A particle in a polyiamond of 20 triangles

·· ·· ·· ▲A ·· ▲B ·· ▲C
▲D ·· ▲E ▼F ▲G ▼H ▲I ▼J
▼K ▲L ▼M ▲N ▼O ▲P ▼Q ··
·· ▼R ·· ▼S ▲T ·· ·· ··

These equilateral triangles of side 1 are joined along their common edges. Bound the lowest eigenvalue λ₁ of the continuum −∇² with hard walls. How much must be known about the higher levels?

Bounds are rounded outwards (lower ones down, upper ones up), and the tabulated levels μ are rounded down and Ritz values up. Gaps come from the printed bounds.

The area is 5√3, so Faber–Krahn gives λ₁ ≥ 2.097. Along the three lattice directions, chord lengths ℓ are at most (4, 3, 3) in M, N, O and P; (3, 3, 3) in E, F and G; (4, 3, 2) in L and Q. Each chord costs at least π²/ℓ², |∇ψ|² is 2/3 of the three squared derivatives' sum, and no triangle, listed or not, has a smaller Σ1/ℓ² than the first, so λ₁ ≥ (2π²/3)(1/16 + 1/9 + 1/9) ≥ 1.873.

Crouzeix–Raviart functions are linear on each triangle and match only at edge midpoints. Their lowest level μ obeys μu = 16u − 4s, where s sums u over the other edges of an edge's two triangles. By Collatz–Wielandt, the largest s/u for any positive u on the 21 inner edges bounds μ from below:

edge | u | s | s/u ≤
AF | 40 | 52 + 79 = 131 | 3.275
BH | 41 | 80 + 56 = 136 | 3.318
CJ | 9 | 30 | 3.334
DK | 8 | 26 | 3.250
EF | 52 | 40 + 54 + 79 = 173 | 3.327
EM | 54 | 52 + 54 + 73 = 179 | 3.315
FG | 79 | 40 + 52 + 80 + 91 = 263 | 3.330
GH | 80 | 41 + 79 + 91 + 56 = 267 | 3.338
GO | 91 | 79 + 80 + 83 + 61 = 303 | 3.330
HI | 56 | 41 + 80 + 30 + 35 = 186 | 3.322
IJ | 30 | 9 + 56 + 35 = 100 | 3.334
IQ | 35 | 56 + 30 + 29 = 115 | 3.286
KL | 26 | 8 + 54 + 24 = 86 | 3.308
LM | 54 | 54 + 26 + 24 + 73 = 177 | 3.278
LR | 24 | 26 + 54 = 80 | 3.334
MN | 73 | 54 + 54 + 83 + 52 = 243 | 3.329
NO | 83 | 91 + 73 + 52 + 61 = 277 | 3.338
NS | 52 | 73 + 83 + 16 = 172 | 3.308
OP | 61 | 91 + 83 + 29 = 203 | 3.328
PQ | 29 | 35 + 61 = 96 | 3.311
ST | 16 | 52 | 3.250

So μ ≥ 16 − 4×267/80 = 53/20, from GH. Liu's bound 1/λ₁ ≤ 1/μ + (0.1893h)² allows for what such functions miss on triangles of side h. With h = 1 it gives λ₁ ≥ 2.420. From above, take a continuous piecewise linear ψ with these values on the lattice with h = 1/2, where dots lie on the wall:

                 ·       ·       ·
               ·   ·   ·   ·   ·   ·
     ·       ·   5   ·   5   ·   1   ·
   ·   ·   ·  10  14  14  10   4   ·
 ·   0   ·   9  17  19  16   8   ·
   ·   1   5  11  14  12   8   ·
     ·   1   ·   6   ·   ·   ·
       ·   ·   ·   1   ·
         ·       ·   ·   ·

With Σψ² = 2299 and Σψψ′ = 5281 over neighbouring pairs, λ₁ ≤ 32(6897 − 5281)/(6897 + 5281) ≤ 4.247. On finer meshes, the same two methods give:

h | edges | μ | lower | upper | gap/upper | time
1/2 | 102 | 3.230 | 3.139 | 4.237 | 26% | 7 ms
1/4 | 444 | 3.460 | 3.433 | 3.840 | 11% | 10 ms
1/8 | 1848 | 3.5569 | 3.549 | 3.710 | 4.3% | 30 ms
1/16 | 7536 | 3.597 | 3.595 | 3.661 | 1.8% | 0.3 s (also bounding λ₂ to λ₅)

The finest mesh also proves λ₂ ≥ ρ = 6.67. For a normalized trial state u of energy Λ < ρ and a field σ with div σ = −Λu, let η² = ∫|σ − ∇u|². Lehmann–Goerisch gives 1/λ₁ ≤ 1/Λ + ρη²/(Λ²(ρ − Λ)).

degree | triangles | η² | lower | upper Λ | gap/upper | time
2 | 80 | 0.121 | 3.45 | 3.713 | 7.1% | 10 ms
4 | 80 | 0.032 | 3.578 | 3.648 | 1.9% | 20 ms
2 | 196, graded | 0.0173 | 3.605 | 3.6433 | 1.1% | 20 ms
4 | 312, graded | 0.00015 | 3.62786 | 3.628198 | 0.0093% | 40 ms

Keep degree 4 without grading, whose lowest Ritz values are 3.648, 6.763, 10.13 and 11.03. With n states, ρ must bound level n + 1 and exceed the n-th of these.

n | source of ρ | ρ | λ₁ ≥ | gap/3.648
1 | two equal discs (Krahn–Szegő) | 4.19 | 3.41 | 6.5%
1 | h = 1/2 | 5.63 | 3.559 | 2.4%
1 | h = 1/4 | 6.33 | 3.573 | 2.1%
1 | h = 1/16 | 6.67 | 3.578 | 1.9%
2 | h = 1/16 | 9.96 | 3.597 | 1.4%
4 | h = 1/16 | 13.5 | 3.604 | 1.2%